Choosing moments to bound the energy of an acyclic C₁₄H₁₆ non-Kekulé diradical in the extended Hubbard model

The molecule is C₁₄H₁₆, with the SMILES [CH2]C([CH2])=CC(C=C)=CC(=C)C=CC=C. Its 14 carbons, numbered in that order, have one π orbital each, and the 13 bonds are 1–2–3, 4–5–6–7, 8–9–10, 11–12–13–14, 2–4, 5–8 and 9–11. The Hamiltonian is H = −t Σ hᵢⱼ + U Σ nᵢ↑nᵢ↓ + V Σ (nᵢ − 1)(nⱼ − 1), where hᵢⱼ = Σσ (c†ᵢσ cⱼσ + h.c.) hops along a bond. Here t = 1, U = 8 and V = 1 on the bonds, so energies are in units of t.

E₀ is the lowest energy of this finite lattice model with 14 π electrons. Which of 10 families of constraints raise a lower bound on it most?

Bounds are rounded outwards (lower ones down, upper ones up), and in the table of candidates, shares between 1.5% and 2% are rounded down. Unless stated otherwise, gaps and percentages come from the printed numbers.

The Hückel levels are ±2.161, ±1.862, ±1.551, ±1.330, ±0.693, ±0.460 and 0 (twice), so 14 free electrons leave an open shell, with two in the two orbitals at 0, at a total of −16.11. With the interaction, the best determinant found, with Sᶻ = 1, gives E₀ ≤ −3.615, and a matrix-product state of bond dimension 200 gives E₀ ≤ −4.718. Their difference, 1.103, serves as the correlation energy.

A ground state makes the matrix ⟨A†B⟩ positive semidefinite for A, B in any list of operators, and has ⟨A†(Σnᵢ − 14)⟩ = 0, so the least ⟨H⟩ under these conditions is a lower bound. The first list has 1, cᵢσ, nᵢ, nᵢ↑nᵢ↓, cᵢ↑cᵢ↓, the spins Sᵢ and their adjoints. Averaging over spin rotations, particle–hole conjugation and the symmetry (1↔3) leaves 371 unknown moments, and the bound is −16.113, which up to rounding is no better than dropping the interaction. No state has the optimal moments found. They make atom 13 empty, single and double with probabilities p₀ = 0.000, p₁ = 1.000 and p₂ = 0.000, for which Cauchy–Schwarz limits √(⟨h₁₂,₁₃⟩² + ⟨h₁₃,₁₄⟩²) to √(8p₁)(√p₀ + √p₂) = 0.00, yet they have √(0.950² + 1.754²) = 1.99.

At atom 2 the equations of motion are
  [c₂↑, H] = −c₁↑ − c₃↑ − c₄↑ + 8n₂↓c₂↑ + φc₂↑,
  [n₂↓c₂↑, H] = 8n₂↓c₂↑ + φn₂↓c₂↑ − (n₂↓c₁↑ − S⁻₂c₁↓ + c†₁↓c₂↑c₂↓) − (n₂↓c₃↑ − S⁻₂c₃↓ + c†₃↓c₂↑c₂↓) − (n₂↓c₄↑ − S⁻₂c₄↓ + c†₄↓c₂↑c₂↓),
where φ = (n₁ − 1) + (n₃ − 1) + (n₄ − 1) is the potential of the other atoms.
They suggest some of these 10 candidates, each taken together with adjoints, spin-rotated images and i ↔ j:
- Hubbard operators: nᵢ↓cᵢ↑ on the 14 atoms
- bond hops: c†ᵢσ cⱼσ′ on the 13 bonds
- bond pairs: cᵢσ cⱼσ′ on the 13 bonds
- spin-dressed electrons: Sᶻᵢcⱼ↑ + S⁻ᵢcⱼ↓ on the 13 bonds
- pair-dressed holes: c†ⱼ↓cᵢ↑cᵢ↓ on the 13 bonds
- electron triples: cᵢ↑cᵢ↓cⱼ↑ on the 13 bonds
- assisted hops: Σσ (nᵢ,−σ − ½)c†ᵢσ cⱼσ on the 13 bonds
- distant charge dressings: nᵢcₖ↑ on the 15 pairs i, k two bonds apart
- distant pair dressings: c†ₖ↓cᵢ↑cᵢ↓ on the 15 pairs i, k two bonds apart
- three-site density matrices: ρ ⪰ 0 on the 15 connected triples

Each round tries every candidate left. The table gives the share of the remaining gap that it closes, and the best is kept. A row ends when its family is kept. We stop after six rounds. Figures for sets whose bounds aren't printed use unrounded values.

candidate | round 1 | round 2 | round 3 | round 4 | round 5 | round 6
Hubbard operators | 82% | 6% | 7% | 23% | 10%
bond hops | 89%
bond pairs | 66% | 13% | 6% | 10% | 0.1% | <0.1%
spin-dressed electrons | 0% | 26% | 48%
pair-dressed holes | 57% | 3% | 0% | 1.5% | 1% | 6%
electron triples | 0% | 16% | 6% | 7% | 1% | 0.3%
assisted hops | 63% | 18% | 32% | 30%
distant charge dressings | 0% | 0% | 0% | 3% | 1.7% | 5%
distant pair dressings | 0% | 0% | 0% | 3% | 1.8% | 3%
three-site density matrices | 88% | 50%

round | added | moments | largest block | seconds for the kept set | E₀ ≥ | gap/correlation energy
1 | bond hops | 758 | 26 | 0.2 | −5.963 | 113%
2 | three-site density matrices | 1192 | 26 | 0.8 | −5.341 | 56%
3 | spin-dressed electrons | 1404 | 37 | 1.1 | −5.042 | 29%
4 | assisted hops | 2040 | 50 | 2.6 | −4.946 | 21%
5 | Hubbard operators | 2222 | 50 | 3.2 | −4.923 | 19%
6 | pair-dressed holes | 2752 | 74 | 5.3 | −4.910 | 17%

The spin-dressed electrons work together with the bond hops: they raise the bound by under 0.001 in round 1, but by 0.323 in round 2. Once the bond hops are in, the gain from three-site density matrices falls from 10.070 to 0.622. Leaving one family out of the final set multiplies its gap by 1.16 (bond hops), 2.2 (three-site density matrices), 2.0 (spin-dressed electrons), 1.15 (assisted hops), 1.18 (Hubbard operators) and 1.07 (pair-dressed holes).

Here are some uncertified moments of the optima found, beside the symmetry-averaged trial state's. Some spin correlations are left out.

moment | round 1 | round 2 | round 6 | trial state
⟨n₁↑n₁↓⟩ | 0.028 | 0.024 | 0.023 | 0.023
⟨n₂↑n₂↓⟩ | 0.051 | 0.066 | 0.062 | 0.060
⟨n₄↑n₄↓⟩ | 0.042 | 0.044 | 0.045 | 0.041
⟨n₅↑n₅↓⟩ | 0.053 | 0.063 | 0.060 | 0.058
⟨n₆↑n₆↓⟩ | 0.044 | 0.051 | 0.046 | 0.045
⟨h₁₂⟩ | 0.756 | 0.698 | 0.662 | 0.681
⟨h₂₄⟩ | 0.735 | 0.733 | 0.635 | 0.546
⟨h₄₅⟩ | 0.772 | 0.773 | 0.731 | 0.672
⟨h₅₆⟩ | 0.707 | 0.648 | 0.490 | 0.469
⟨h₅₈⟩ | 0.773 | 0.782 | 0.713 | 0.673
⟨S₁·S₂⟩ | – | −0.428 | −0.370 | −0.393
⟨S₂·S₄⟩ | – | −0.419 | −0.328 | −0.262
⟨S₄·S₅⟩ | – | −0.421 | −0.412 | −0.375
⟨S₅·S₆⟩ | – | −0.329 | −0.203 | −0.191

The mean occupations per one-electron orbital, each rounded on its own, are:

level | round 1 | round 2 | round 6 | trial state
−2.161 | 1.735 | 1.720 | 1.652 | 1.635
−1.862 | 1.688 | 1.666 | 1.616 | 1.593
−1.551 | 1.630 | 1.603 | 1.560 | 1.539
−1.330 | 1.584 | 1.557 | 1.526 | 1.499
−0.693 | 1.390 | 1.382 | 1.407 | 1.381
−0.460 | 1.277 | 1.274 | 1.314 | 1.306
0.000 | 1.000 | 1.000 | 1.000 | 1.000
0.460 | 0.723 | 0.726 | 0.686 | 0.694
0.693 | 0.610 | 0.618 | 0.593 | 0.619
1.330 | 0.416 | 0.443 | 0.474 | 0.501
1.551 | 0.370 | 0.397 | 0.440 | 0.461
1.862 | 0.312 | 0.334 | 0.384 | 0.408
2.161 | 0.265 | 0.279 | 0.348 | 0.365

With the multipliers checked in interval arithmetic, the families kept give −4.910 ≤ E₀ ≤ −4.718. For other values of V, here is the bracket with the first list and Hubbard operators, and the share of it that one more family closes.

V | 0 | 2 | 4 | 8
E₀ ≤ | −4.223 | −5.335 | −7.295 | −41.799
E₀ ≥ | −5.557 | −8.549 | −15.918 | −49.135
bond hops | 9% | 65% | 81% | 49%
bond pairs | 0% | 0% | 0.2% | 0%
spin-dressed electrons | 58% | 24% | 7% | 2%
pair-dressed holes | 5% | 3% | 1% | 3%
electron triples | 0% | 17% | 20% | 10%
assisted hops | 0% | 2% | 6% | 0.3%
distant charge dressings | 1% | 44% | 63% | 40%
distant pair dressings | 1% | 15% | 17% | 8%
three-site density matrices | 45% | 67% | 68% | 70%